The mixture A₂B₂ in a three-dimensional trap, with Coulomb forces

Two bosons A of mass 4 and two bosons B of mass 1 move in ℝ³, each with p²/2m + ½mx² (ħ = ω = 1). A pair at distance r has V = 0.25/r for AA, V = 0.5/r for AB and V = 1/r for BB. E is the ground-state energy.

Bounds, including those on the pairs' levels, are rounded outwards (lower ones down, upper ones up). The gap and percentages come from the printed numbers.

The total mass is 8 + 2 = 10. Post's identity makes H − 3/2 a sum of pair terms ½wp² + ½kr² + V, with k = mm′/10 and w = (m + m′)²/(10mm′). Bazley's projection certifies their levels.
pair | number | k | w | √(wk) | first order | level ≥
AA | 1 | 8/5 | 2/5 | 0.8000 | 1.2000 + 0.3989 | 1.5766
AB | 4 | 2/5 | 5/8 | 0.5000 | 0.7500 + 0.5046 | 1.2022
BB | 1 | 1/10 | 2/5 | 0.2000 | 0.3000 + 0.7979 | 0.8789
So E ≥ 1.5 + 1.5766 + 4 × 1.2022 + 0.8789 = 8.7643.

The internal kinetic energy of A₂ and B₂ can be reshared, since any normalized mix of pᵢ − P/N, pⱼ − P′/N′ and two species' relative momentum is conjugate to r, with P and P′ their total momenta. A share s from N bosons of total mass M gives like pairs w = 4s/M, and n unlike pairs √w = Σ√(s(N − 1)²/Mn) + √((M + M′)²/10MM′n). A gives 0.83 (was 4/5) to AA and 0.17 (was 1/5) to AB; B gives 0.86 (was 4/5) to AB and 0.14 (was 1/5) to BB (0.25 s to optimize).
pair | w, rounded down | √(wk) | first order | level ≥
AA | 0.83 × 1/2 ≥ 0.41500 | 0.81486 | 1.2223 + 0.3953 | 1.5960
AB | [√(0.17 × 1/32) + √(0.86 × 1/8) + √(5/32)]² ≥ 0.63368 | 0.50346 | 0.7552 + 0.5029 | 1.2063
BB | 0.14 × 2 ≥ 0.28000 | 0.1673 | 0.2510 + 0.8723 | 0.8476
Now E ≥ 1.5 + 1.5960 + 4 × 1.2063 + 0.8476 = 8.7688.

From above take exp(−½Σar²), with a = 1.4 for AA, 0.31 for AB and 0.01 for BB. A pair has ⟨r²⟩ = (3/2)R and ⟨1/r⟩ = 2/√(πR), where R is its resistance in a network of conductances a. Modes within A have stiffness 2 × 1.4 + 2 × 0.31 = 3.42 and within B have stiffness 2 × 0.31 + 2 × 0.01 = 0.64. Energies are rounded up.
pair | R | (3/4)a(1/m + 1/m′) | (3/4)kR | ⟨V⟩ | all such pairs
AA | 2/3.42 ≈ 0.5848 | 0.5250 | 0.7018 | 0.3689 | 1.5957
AB | (1/2)/3.42 + (1/2)/0.64 + 1/1.240 ≈ 1.734 | 0.2907 | 0.5202 | 0.4285 | 4.9576
BB | 2/0.64 ≈ 3.125 | 0.0150 | 0.2344 | 0.6384 | 0.8878
With the centre of mass, E ≤ 8.9411.

So 8.7688 ≤ E ≤ 8.9411. The gap 0.1723 is 6.3% of the trial state's Σ|⟨V⟩| = 2.72, and resharing closed 3% of Post's. Gaussians of the unrounded widths overshoot the reshared levels by totals of 0.0069 for AA, 0.0660 for AB and 0.0924 for BB, leaving 0.0070 for the trial state's extra kinetic energy and rounding.

Scaling every V gives:
V for AB | A's share to AB | Post | reshared | upper
0.1/r | 0.19 | 6.618 | 6.621 | 6.632
2/r | 0.17 | 14.789 | 14.790 | 15.889